BH₃⁷⁺ as an irregular planar cluster: a lower bound from the local energy, built term by term

An electron moves around these fixed nuclei, with positions (x, y, z) in bohr:
  1: charge 5 at (−0.01, 0, 0)
  2: charge 1 at (0.39, −0.03, 0)
  3: charge 1 at (0.51, 0.23, 0)
  4: charge 1 at (0.63, −0.12, 0)
E is the ground-state energy. In atomic units, without the constant repulsion between the nuclei, H = −∇²/2 + V, where V is the sum over the nuclei of −(charge)/(distance from the nucleus). Write Δ for ∇².
A variational calculation with many Gaussians gives E ≈ −18.470 (computed). The task is to prove a lower bound without a basis set.

Terms that are alike share a coefficient, and are written as sums:
  Σ is over all the nuclei
  Σ_A is over nucleus 1
  Σ_B is over nucleus 2
  Σ_C is over nucleus 3
  Σ_D is over nucleus 4
  Σ_K is over the pair (2, 4), 0.26 apart
  Σ_L is over the pair (2, 3), 0.29 apart
  Σ_M is over the pair (3, 4), 0.37 apart
  Σ_N is over the pair (1, 2), 0.40 apart
  Σ_O is over the pair (1, 3), 0.57 apart
  Σ_T is over the triple (2, 3, 4)
  Σ_U is over the triple (1, 2, 3)
Inside a sum, a, b and d are the electron's distances from the first, second and third nucleus. So |∇a| = 1 and Δa = 2/a, and c = ∇a·∇b is the cosine of the angle between the directions to the two nuclei. Also r² = x² + y² + z².

The local energy of φ = exp(−S) is
  W = Hφ/φ = V + ΔS/2 − |∇S|²/2.
For any state ψ, integration by parts gives ⟨ψ|H − W|ψ⟩ = ∫|∇ψ − ψ∇φ/φ|²/2 ≥ 0, so E ≥ inf W (Barta's inequality). Here S must be finite inside the region. It may have cusps, but no kink across a surface, which would add a delta function to W. W is concave in the coefficients of S, so optimizing them is a convex problem with one constraint for each configuration, and only a few constraints are active. Adding a multiple of f to S changes W at the rate Δf/2 − ∇S·∇f. It can raise the best bound by at most its coefficient times the sum of these rates, weighted by the active constraints' Lagrange multipliers. Limits are for ε → 0⁺. Where W diverges, the constraint is that its leading coefficient is not negative, and the rates are those of that coefficient. The rates use the printed coefficients. Multipliers and optimized values are only computed. The multipliers add up to 1, apart from those where W diverges, and negligible ones are left out. “Proved” means that W ≥ the bound was verified for all configurations by interval arithmetic on boxes, with 1/r as a coordinate far away, and with each pole bounded through its coefficient. Proved bounds are rounded down, and the gaps and their percentages come from the bounds and E as printed.

Start with S = α Σ_A(a) + β Σ_B(a) + γ Σ_C(a) + δ Σ_D(a), a product of orbitals on all the nuclei. W's poles at the nuclei must not be negative, so α ≥ 5, β ≥ 1, γ ≥ 1 and δ ≥ 1. But far away all the ∇a are parallel, so |∇S|² tends to at least 64, and the best bound is only −32. S needs each cusp only near its own nucleus.

Each new term comes from a scan of simple ones, with additive constants sized from the variational calculation. Every candidate in turn is added, with all the coefficients roughly optimized, and one is picked by how close its bound comes to the computed E, with a penalty for a long formula. The other candidates shown are sampled afterwards, favouring those that gain, but leaving out any that beat it or nearly tie. Pairs of the candidates shown are tried too, though some may be skipped. A pair is kept only if it looks clearly better than those tried that include the term picked and have no tiny coefficient. The search also tries dropping a term that it added earlier, or changing any additive constant in it. These tries are reported only when they are adopted.

Round 1. About 460 candidates are tried for a term ηf, including these:
  f = Σ_D(√(0.2 + a²)), Δf = Σ_D(3/√(0.2 + a²) − a²/((0.2 + a²)√(0.2 + a²))).
  f = ln(Σ(exp(−6a))), for which, with m for the sum, ∇m = Σ((−6 exp(−6a))∇a), Δm = Σ((36 − 12/a) exp(−6a)) and Δf = Δm/m − |∇m|²/m².
  f = Σ_L(1/(0.02 + ab)), Δf = Σ_L(−2a/(b(0.02 + ab)²) − 2b/(a(0.02 + ab)²) − 2c/(0.02 + ab)² + 2a²/(0.02 + ab)³ + 2b²/(0.02 + ab)³ + 4abc/(0.02 + ab)³).
  f = Σ_L(1/(a + b)), Δf = Σ_L(−2/(a(a + b)²) − 2/(b(a + b)²) + 4(1 + c)/(a + b)³).
  f = Σ_L(1/(0.05 + ab)), Δf = Σ_L(−2a/(b(0.05 + ab)²) − 2b/(a(0.05 + ab)²) − 2c/(0.05 + ab)² + 2a²/(0.05 + ab)³ + 2b²/(0.05 + ab)³ + 4abc/(0.05 + ab)³).
  f = ln(10 Σ_A(exp(−2.5a)) + Σ_B(exp(−2.5a)) + Σ_C(exp(−2.5a)) + Σ_D(exp(−2.5a))).
With all the coefficients optimized again:
  f | best η | bound
  Σ_D(√(0.2 + a²)) | −0.33 | −30.31
  ln(Σ(exp(−6a))) | −0.30 | −19.55
  Σ_L(1/(0.02 + ab)) | −0.0047 | −24.90
  Σ_L(1/(a + b)) | −0.10 | −26.74
  Σ_L(1/(0.05 + ab)) | −0.027 | −24.78
  ln(10 Σ_A(exp(−2.5a)) + Σ_B(exp(−2.5a)) + Σ_C(exp(−2.5a)) + Σ_D(exp(−2.5a))) | −2.0 | −18.80
Keep ln(10 Σ_A(exp(−2.5a)) + Σ_B(exp(−2.5a)) + Σ_C(exp(−2.5a)) + Σ_D(exp(−2.5a))), so that S = α Σ_A(a) + β Σ_B(a) + γ Σ_C(a) + δ Σ_D(a) + η ln(10 Σ_A(exp(−2.5a)) + Σ_B(exp(−2.5a)) + Σ_C(exp(−2.5a)) + Σ_D(exp(−2.5a))).
With η = −1.96, δ = −0.04, γ = 0.02, β = 0.17 and α = 0.53, E ≥ −18.82 is proved, which leaves a gap of 0.35 to the computed E.
At the optimum, the active constraints are:
  (1) (0.13, 0.01, 0.25), 0.29 from nucleus 1: multiplier 0.71
  (2) (−0.11, 0.02, 0), 0.10 from nucleus 1: multiplier 0.24
  (3) (0.4, −0.02, 0.18), 0.18 from nucleus 2: multiplier 0.03
  (4) (0.44, −0.03, 0), 0.050 from nucleus 2: multiplier 0.02

Round 2. About 450 candidates are tried for a term ζf, including these:
  f = Σ_A(a²/(1 + a)), Δf = Σ_A(6/(1 + a) − 6a/(1 + a)² + 2a²/(1 + a)³).
  f = Σ_L(1/(0.2 + ab)), Δf = Σ_L(−2a/(b(0.2 + ab)²) − 2b/(a(0.2 + ab)²) − 2c/(0.2 + ab)² + 2a²/(0.2 + ab)³ + 2b²/(0.2 + ab)³ + 4abc/(0.2 + ab)³).
  f = Σ_M((a − b)²), Δf = Σ_M(12 − 4a/b − 4b/a − 4c).
  f = ln(0.03 Σ_A(exp(−4a)) + Σ_B(exp(−4a)) + Σ_C(exp(−4a)) + Σ_D(exp(−4a))).
  f = Σ_N(ln(0.05 + (a − b)²)), Δf = Σ_N(4(a − b)/(a(0.05 + (a − b)²)) − 4(a − b)/(b(0.05 + (a − b)²)) + 4(1 − c)/(0.05 + (a − b)²) + 8(a − b)²(c − 1)/(0.05 + (a − b)²)²).
  f = Σ_N(ln(a + b)), Δf = Σ_N(2/(a(a + b)) + 2/(b(a + b)) − 2(1 + c)/(a + b)²).
  f = Σ_O(ln(a² + b²)), Δf = Σ_O(12/(a² + b²) − 4a²/(a² + b²)² − 4b²/(a² + b²)² − 8abc/(a² + b²)²).
With all the coefficients optimized again:
  f | rates at (1), (2), (3), (4) | weighted sum | best ζ | bound
  Σ_A(a²/(1 + a)) | −0.045, 1.5, −0.60, −0.60 | 0.30 | 0.24 | −18.77
  Σ_L(1/(0.2 + ab)) | 1.9, 20, −14, −87 | 4.0 | 0.036 | −18.74
  Σ_M((a − b)²) | 0.47, 0.081, 1.3, 1.9 | 0.43 | 0.036 | −18.79
  ln(0.03 Σ_A(exp(−4a)) + Σ_B(exp(−4a)) + Σ_C(exp(−4a)) + Σ_D(exp(−4a))) | −2.27, 12.5, −8.62, −38.2 | 0.37 | 0.038 | −18.79
  Σ_N(ln(0.05 + (a − b)²)) | 27, −30, −20, −68 | 10 | no gain (meaning under about 1% of what is left to gain)
  Σ_N(ln(a + b)) | −3.9, −4.3, −2.5, 21 | −3.5 | −0.053 | −18.64
  Σ_O(ln(a² + b²)) | 0.37, −9.2, −0.050, 3.8 | −1.9 | −0.018 | −18.78
Keep Σ_N(ln(a + b)), so that S = α Σ_A(a) + β Σ_B(a) + γ Σ_C(a) + δ Σ_D(a) + η ln(10 Σ_A(exp(−2.5a)) + Σ_B(exp(−2.5a)) + Σ_C(exp(−2.5a)) + Σ_D(exp(−2.5a))) + ζ Σ_N(ln(a + b)).
With ζ = −0.053, η = −1.96, δ = −0.04, γ = 0.01, β = 0.271 and α = 0.598, E ≥ −18.646 is proved, which leaves a gap of 0.18.
At the optimum, the active constraints are:
  (1) (0.13, 0.03, 0.31), 0.34 from nucleus 1: multiplier 0.97
  (2) (−0.11, 0, 0), 0.10 from nucleus 1: multiplier 0.03
  (3) (ε − 0.01, 0, 0), on nucleus 1: εW → α − 2.31η + 2.49ζ − 5 (to three digits), multiplier 1.8
  (4) (0.39 + ε, −0.03, 0), on nucleus 2: εW → β − 0.44η + 2.49ζ − 1 (to three digits), multiplier 0.55

Round 3. About 440 candidates are tried for a term κf, including these:
  f = Σ_T(1/(a + b + d)).
  f = ln(Σ_A(exp(−10a)) + 0.03 Σ_B(exp(−10a)) + Σ_C(exp(−10a)) + Σ_D(exp(−10a))).
  f = Σ_M(1/(0.2 + ab)), Δf = Σ_M(−2a/(b(0.2 + ab)²) − 2b/(a(0.2 + ab)²) − 2c/(0.2 + ab)² + 2a²/(0.2 + ab)³ + 2b²/(0.2 + ab)³ + 4abc/(0.2 + ab)³).
  f = ln(0.2 + r²), Δf = 6/(0.2 + r²) − 4r²/(0.2 + r²)².
  f = ln(Σ_A(exp(−10a)) + 30 Σ_B(exp(−10a)) + Σ_C(exp(−10a)) + Σ_D(exp(−10a))).
  f = ln(Σ_A(exp(−2.5a)) + Σ_B(exp(−2.5a)) + 0.03 Σ_C(exp(−2.5a)) + Σ_D(exp(−2.5a))).
  f = Σ_U(1/(a + b + d)).
With all the coefficients optimized again:
  f | rates at (1), (2), (3), (4) | weighted sum | best κ | bound
  Σ_T(1/(a + b + d)) | 2.4, 4.3, 0, −3.4 | 0.59 | 0.0037 | −18.639
  ln(Σ_A(exp(−10a)) + 0.03 Σ_B(exp(−10a)) + Σ_C(exp(−10a)) + Σ_D(exp(−10a))) | 29, −44, −9.9, −1.6 | 8.1 | 0.0053 | −18.621
  Σ_M(1/(0.2 + ab)) | 4.9, 15, 0, 0 | 5.2 | 0.018 | −18.569
  ln(0.2 + r²) | −3.4, 7.8, 0, 0 | −3.1 | −0.016 | −18.602
  ln(Σ_A(exp(−10a)) + 30 Σ_B(exp(−10a)) + Σ_C(exp(−10a)) + Σ_D(exp(−10a))) | 9.4, −16, −6.5, −9.9 | −8.5 | −0.0026 | −18.622
  ln(Σ_A(exp(−2.5a)) + Σ_B(exp(−2.5a)) + 0.03 Σ_C(exp(−2.5a)) + Σ_D(exp(−2.5a))) | 3.6, −3.6, −1.6, −1.3 | −0.21 | −0.077 | −18.625
  Σ_U(1/(a + b + d)) | 4.3, 6.1, −1.1, −2.1 | 1.2 | 0.027 | −18.612
Keep Σ_M(1/(0.2 + ab)), so that S = α Σ_A(a) + β Σ_B(a) + γ Σ_C(a) + δ Σ_D(a) + η ln(10 Σ_A(exp(−2.5a)) + Σ_B(exp(−2.5a)) + Σ_C(exp(−2.5a)) + Σ_D(exp(−2.5a))) + ζ Σ_N(ln(a + b)) + κ Σ_M(1/(0.2 + ab)).
With κ = 0.02, ζ = −0.06, η = −2.04, δ = −0.035, γ = 0.04, β = 0.301 and α = 0.43, E ≥ −18.573 is proved, which leaves a gap of 0.10.
At the optimum, the active constraints are:
  (1) (−0.19, 0.03, 0), 0.18 from nucleus 1: multiplier 0.33
  (2) (0.07, 0.06, 0.3), 0.32 from nucleus 1: multiplier 0.29
  (3) (0.39, 0, 0.21), 0.21 from nucleus 2: multiplier 0.22
  (4) (0.11, −0.01, 0), 0.12 from nucleus 1: multiplier 0.16
  (5) (ε − 0.01, 0, 0), on nucleus 1: εW → α − 2.31η + 2.49ζ − 5 (to three digits), multiplier 0.36

Round 4. About 440 candidates are tried for a term νf, including these:
  f = x/√(0.2 + r²), Δf = 3r²x/((0.2 + r²)²√(0.2 + r²)) − 5x/((0.2 + r²)√(0.2 + r²)).
  f = Σ_N(1/(a + b)), Δf = Σ_N(−2/(a(a + b)²) − 2/(b(a + b)²) + 4(1 + c)/(a + b)³).
  f = x²/(0.02 + r²)², Δf = 2/(0.02 + r²)² − 28x²/(0.02 + r²)³ + 24r²x²/(0.02 + r²)⁴.
  f = ln(Σ(1/(1 + a)²)), for which, with m for the sum, ∇m = Σ((−2/(1 + a)³)∇a), Δm = Σ(6/(1 + a)⁴ − 4/(a(1 + a)³)) and Δf = Δm/m − |∇m|²/m².
  f = ln(Σ(1/(0.5 + a)²)), for which, with m for the sum, ∇m = Σ((−2/(0.5 + a)³)∇a), Δm = Σ(6/(0.5 + a)⁴ − 4/(a(0.5 + a)³)) and Δf = Δm/m − |∇m|²/m².
  f = Σ_N((a − b)²), Δf = Σ_N(12 − 4a/b − 4b/a − 4c).
  f = Σ_M(ln(0.2 + (a − b)²)), Δf = Σ_M(4(a − b)/(a(0.2 + (a − b)²)) − 4(a − b)/(b(0.2 + (a − b)²)) + 4(1 − c)/(0.2 + (a − b)²) + 8(a − b)²(c − 1)/(0.2 + (a − b)²)²).
With all the coefficients optimized again:
  f | rates at (1), (2), (3), (4), (5) | weighted sum | best ν | bound
  x/√(0.2 + r²) | 13, −1.1, −4.7, −11, 0 | 1.2 | 0.015 | −18.557
  Σ_N(1/(a + b)) | 16, 12, 11, −74, −6.2 | −2.9 | −0.017 | −18.528
  x²/(0.02 + r²)² | −710, 73, 35, −2700, 0 | −640 | −0.000031 | −18.560
  ln(Σ(1/(1 + a)²)) | 3.4, 2.2, −1.0, −6.9, −0.88 | 0.12 | 0.042 | −18.566
  ln(Σ(1/(0.5 + a)²)) | 5.2, 4.3, −0.79, −9.0, −2.3 | 0.52 | 0.0079 | −18.567
  Σ_N((a − b)²) | −3.0, 1.3, −0.61, 5.1, −0.80 | −0.22 | −0.030 | −18.566
  Σ_M(ln(0.2 + (a − b)²)) | 0.20, 1.1, 6.1, 2.9, 0 | 2.2 | 0.0047 | −18.562
Keep Σ_N(1/(a + b)), so that S = α Σ_A(a) + β Σ_B(a) + γ Σ_C(a) + δ Σ_D(a) + η ln(10 Σ_A(exp(−2.5a)) + Σ_B(exp(−2.5a)) + Σ_C(exp(−2.5a)) + Σ_D(exp(−2.5a))) + ζ Σ_N(ln(a + b)) + κ Σ_M(1/(0.2 + ab)) + ν Σ_N(1/(a + b)).
With ν = −0.017, κ = 0.018, ζ = −0.12, η = −2.027, δ = −0.027, γ = 0.044, β = 0.337 and α = 0.5072, E ≥ −18.53 is proved, which leaves a gap of 0.060.
At the optimum, the active constraints are:
  (1) (−0.05, 0.11, 0.34), 0.36 from nucleus 1: multiplier 0.38
  (2) (0.38, −0.01, 0.18), 0.18 from nucleus 2: multiplier 0.2
  (3) (−0.2, 0.23, 0), 0.30 from nucleus 1: multiplier 0.15
  (4) (0.13, 0.01, 0.11), 0.18 from nucleus 1: multiplier 0.15
  (5) (−0.04, −0.03, 0), 0.042 from nucleus 1: multiplier 0.07
  (6) (0.09, −0.09, 0), 0.13 from nucleus 1: multiplier 0.05

Round 5. About 440 candidates are tried for a term τf, including these:
  f = Σ_L(ln(0.2 + (a − b)²)), Δf = Σ_L(4(a − b)/(a(0.2 + (a − b)²)) − 4(a − b)/(b(0.2 + (a − b)²)) + 4(1 − c)/(0.2 + (a − b)²) + 8(a − b)²(c − 1)/(0.2 + (a − b)²)²).
  f = Σ_L(ln(0.05 + (a − b)²)), Δf = Σ_L(4(a − b)/(a(0.05 + (a − b)²)) − 4(a − b)/(b(0.05 + (a − b)²)) + 4(1 − c)/(0.05 + (a − b)²) + 8(a − b)²(c − 1)/(0.05 + (a − b)²)²).
  f = Σ_B(1/(0.2 + a²)), Δf = Σ_B(8a²/(0.2 + a²)³ − 6/(0.2 + a²)²).
  f = Σ_K((a − b)⁴), Δf = Σ_K(8(a − b)³/a − 8(a − b)³/b + 24(1 − c)(a − b)²).
  f = Σ_K((a − b)²), Δf = Σ_K(12 − 4a/b − 4b/a − 4c).
  f = xy/√(0.2 + r²), Δf = 3r²xy/((0.2 + r²)²√(0.2 + r²)) − 7xy/((0.2 + r²)√(0.2 + r²)).
  f = Σ_T(ln(a² + b² + d²)).
With all the coefficients optimized again:
  f | rates at (1), (2), (3), (4), (5), (6) | weighted sum | best τ | bound
  Σ_L(ln(0.2 + (a − b)²)) | 1.5, 3.3, 1.5, 0.055, −2.2, −5.4 | 1.0 | 0.0060 | −18.525
  Σ_L(ln(0.05 + (a − b)²)) | 4.7, 4.6, 5.4, −2.4, −7.5, −15 | 1.9 | 0.0027 | −18.526
  Σ_B(1/(0.2 + a²)) | 16, −27, 17, −34, 16, −35 | −2.5 | −0.0025 | −18.524
  Σ_K((a − b)⁴) | 0.018, 0.11, −0.027, −0.041, −0.013, −0.0058 | 0.017 | 0.34 | −18.526
  Σ_K((a − b)²) | 0.11, 1.0, −0.21, −0.43, −0.15, −0.18 | 0.13 | 0.11 | −18.517
  xy/√(0.2 + r²) | 0.39, 0.19, 3.5, −0.16, −0.63, 1.4 | 0.71 | no gain
  Σ_T(ln(a² + b² + d²)) | −8.3, 18, −10, 15, −11, 13 | 1.1 | 0.0068 | −18.522
Keep Σ_K((a − b)²), so that S = α Σ_A(a) + β Σ_B(a) + γ Σ_C(a) + δ Σ_D(a) + η ln(10 Σ_A(exp(−2.5a)) + Σ_B(exp(−2.5a)) + Σ_C(exp(−2.5a)) + Σ_D(exp(−2.5a))) + ζ Σ_N(ln(a + b)) + κ Σ_M(1/(0.2 + ab)) + ν Σ_N(1/(a + b)) + τ Σ_K((a − b)²).
With τ = 0.11, ν = −0.02, κ = 0.015, ζ = −0.132, η = −1.977, δ = −0.0737, γ = 0.044, β = 0.3918 and α = 0.6361, E ≥ −18.519 is proved, which leaves a gap of 0.049.

So far, S = 0.6361 Σ_A(a) + 0.3918 Σ_B(a) + 0.044 Σ_C(a) − 0.0737 Σ_D(a) − 1.977 ln(10 Σ_A(exp(−2.5a)) + Σ_B(exp(−2.5a)) + Σ_C(exp(−2.5a)) + Σ_D(exp(−2.5a))) − 0.132 Σ_N(ln(a + b)) + 0.015 Σ_M(1/(0.2 + ab)) − 0.02 Σ_N(1/(a + b)) + 0.11 Σ_K((a − b)²)
gives E ≥ −18.519. The gap is 0.27% of the binding energy, −E.

The search went further. Those steps are left out, as each gained little or was not proved, but they did lead to a better bound. The best one proved is E ≥ −18.515, which leaves a gap of 0.045, and comes from
  S = 0.885 Σ_A(a) + 0.3164 Σ_B(a) + 0.053 Σ_C(a) − 0.038 Σ_D(a) − 1.9 ln(10 Σ_A(exp(−2.5a)) + Σ_B(exp(−2.5a)) + Σ_C(exp(−2.5a)) + Σ_D(exp(−2.5a))) − 0.105 Σ_N(ln(a + b)) + 0.014 Σ_M(1/(0.2 + ab)) − 0.016 Σ_N(1/(a + b)) + 0.09 Σ_K((a − b)²) − 0.15 Σ_N(a/(1 + b)).